The spinless Salpeter equation for two quarks of mass 5 GeV in the Cornell potential

In the continuum in three dimensions (ħ = c = 1, r in GeV⁻¹), H = 2√(p² + 25) + V(r), with V = −0.4/r + 0.15r. Bound the lowest level E for ℓ = 0, 1 and 2. Gaps are relative to the kinetic energy, without the rest mass.

Bounds are rounded outwards (lower ones down, upper ones up). Gaps and other percentages come from the printed numbers.

Two local substitutes for the root give lower bounds. One is Herbst's inequality, which in the sector ℓ is |p| ≥ C/r with C = 2Γ(ℓ/2 + 1)²/Γ(ℓ/2 + ½)². It's applied after √(p² + 25) ≥ s|p| + 5√(1 − s²) for any s in [0, 1]. The other uses that the square root is operator monotone: for any φ(r), 25 + p² ≥ M = 25 + φ′ + (2ℓ + 2)φ/r − φ², so H ≥ V + 2√M if M ≥ 0. From above, the root lies below each tangent (25 + p² + μ²)/(2μ), which gives a Schrödinger operator, and Ritz's method can take it exactly in momentum space. All bounds are proved in interval arithmetic. Brackets show the gap to the best bound on the other side.

For ℓ = 0, where the kinetic energy is about 0.379 (uncertified):
- With C = 2/π and s = 0.33, V + 0.66C/r ≥ 0.11, with its minimum at r ≈ 0.37, and the mass adds about 9.4398, so E ≥ 9.549 (110%).
- φ = 0.5/r gives M = 0.25/r² + 25 and E ≥ 9.199 (203%), tightest at r ≈ 0.22.
- φ = 0.15/r + 1.43r/(0.2 + r) gives M = 0.1275/r² + 25 + 3.861/(0.2 + r) − 1.43r/(0.2 + r)² − 2.0449r²/(0.2 + r)² and E ≥ 9.934 (8.9%), tightest at r ≈ 0.14 and 0.94.
- φ = 0.05/r + 1.53r/(0.2 + r) + 0.82e^(−5r) gives M = 0.0475/r² + 25 + 4.437/(0.2 + r) − 1.53r/(0.2 + r)² − 2.3409r²/(0.2 + r)² + 1.558e^(−5r)/r − 4.1e^(−5r) − 2.5092r e^(−5r)/(0.2 + r) − 0.6724e^(−10r) and E ≥ 9.952 (4.1%), tightest at r ≈ 1.1.
- The best φ solves a Klein–Gordon problem: a validated node count shows 25 + p² ≥ max(9.964 − V, 0)²/4, so E ≥ 9.9640 (0.95%).
- The nonrelativistic tangent μ = 5 adds 10 to the level of p²/5 + V, at most −0.01420, so E ≤ 9.9858 (5.8%).
- The tangent μ = 5.18 adds about 10.00625 to the level of p²/5.18 + V, at most −0.02637, so E ≤ 9.9799 (4.2%).
- The radial function e^(−1.4r) has ⟨V⟩ = −559/1400 ≈ −0.39929 and ⟨p²⟩ = 1.96, so Jensen's inequality would put its kinetic term below 10.38461. Its momentum density, ∝ p²/(p² + 1.96)⁴, gives about 10.36946, so E ≤ 9.9702 (1.6%).
- Polynomials of 4, 6 and 8 terms times e^(−4r) give E ≤ 9.98698, 9.96860 and 9.96760 (3.2 s).
So 9.9640 ≤ E ≤ 9.96760, a gap of 0.95%. The last Ritz step gained 28% of that.

For ℓ = 1, where the kinetic energy is about 0.274 (uncertified):
- With C = π/2 and s = 0.22, V + 0.44C/r ≥ 0.4179, with its minimum at r ≈ 1.4, and the mass adds about 9.7550, so E ≥ 10.172 (62%).
- φ = 1.5/r gives M = 2.25/r² + 25 and E ≥ 10.149 (71%), tightest at r ≈ 1.3.
- φ = 0.18/r + 2.13r/(2 + r) gives M = 0.5076/r² + 25 + 9.8832/(2 + r) − 2.13r/(2 + r)² − 4.5369r²/(2 + r)² and E ≥ 10.3359 (2.6%), tightest at r ≈ 2.2.
- φ = 0.112/r + 4.85r/(2 + r) − 1.86r/√(4 + r²) gives M = 0.323456/r² + 25 − 8.88336/√(4 + r²) + 23.1636/(2 + r) − 3.4596r²/(4 + r²) + 18.042r²/((2 + r)√(4 + r²)) − 4.85r/(2 + r)² − 23.5225r²/(2 + r)² + 1.86r²/(4 + r²)^(3/2) and E ≥ 10.3413 (0.62%), tightest at r ≈ 0.39, 1.8 and 3.2.
- The best φ gives E ≥ 10.342946 (0.022%).
- The nonrelativistic tangent μ = 5 adds 10 to the level of p²/5 + V, at most 0.3488347, so E ≤ 10.348835 (2.1%).
- The tangent μ = 5.14 adds about 10.0038132 to the level of p²/5.14 + V, at most 0.3414257, so E ≤ 10.345239 (0.84%).
- The radial function r e^(−1.2r) has ⟨V⟩ = 29/400 ≈ 0.0725000 and ⟨p²⟩ = 1.44, so Jensen's inequality would put its kinetic term below 10.2839682. Its momentum density, ∝ p⁴/(p² + 1.44)⁶, gives about 10.2796151, so E ≤ 10.352116 (3.3%).
- Polynomials of 4, 6 and 8 terms times r e^(−2.5r) give E ≤ 10.3436712, 10.3430091 and 10.3430062 (3.2 s).
So 10.342946 ≤ E ≤ 10.3430062, a gap of 0.022%. The last Ritz step gained 4.8% of that.

For ℓ = 2, where the kinetic energy is about 0.293 (uncertified):
- With C = 8/π and s = 0.23, V + 0.46C/r ≥ 0.6803, with its minimum at r ≈ 2.3, and the mass adds about 9.7319, so E ≥ 10.412 (46%).
- φ = 2.5/r gives M = 6.25/r² + 25 and E ≥ 10.403 (49%), tightest at r ≈ 2.2.
- φ = 0.23/r + 3.154r/(5 + r) gives M = 1.0971/r² + 25 + 20.62716/(5 + r) − 3.154r/(5 + r)² − 9.947716r²/(5 + r)² and E ≥ 10.5447 (0.60%), tightest at r ≈ 1.4 and 3.2.
- φ = 0.245/r + 3.7r/(5 + r) − 2.31r/(25 + r²) gives M = 1.164975/r² + 25 + 24.087/(5 + r) − 15.0381/(25 + r²) − 3.7r/(5 + r)² − 13.69r²/(5 + r)² + 17.094r²/((5 + r)(25 + r²)) − 0.7161r²/(25 + r²)² and E ≥ 10.54567 (0.27%), tightest at r ≈ 1.8 and 3.6.
- The best φ gives E ≥ 10.546445 (0.0080%).
- The nonrelativistic tangent μ = 5 adds 10 to the level of p²/5 + V, at most 0.5521960, so E ≤ 10.552196 (2.0%).
- The tangent μ = 5.15 adds about 10.0043689 to the level of p²/5.15 + V, at most 0.5436639, so E ≤ 10.548033 (0.54%).
- The radial function r² e^(−1.2r) has ⟨V⟩ ≈ 0.2775000 and ⟨p²⟩ = 1.44, so Jensen's inequality would put its kinetic term below 10.2839682. Its momentum density, ∝ p⁶/(p² + 1.44)⁸, gives about 10.2811604, so E ≤ 10.558661 (4.2%).
- Polynomials of 4, 6 and 8 terms times r² e^(−2.5r) give E ≤ 10.5481201, 10.5464784 and 10.5464685 (3.2 s).
So 10.546445 ≤ E ≤ 10.5464685, a gap of 0.0080%. The last Ritz step gained 42% of that.

The step from ℓ = 0 to ℓ = 1 is therefore between 0.3753 and 0.3791 GeV.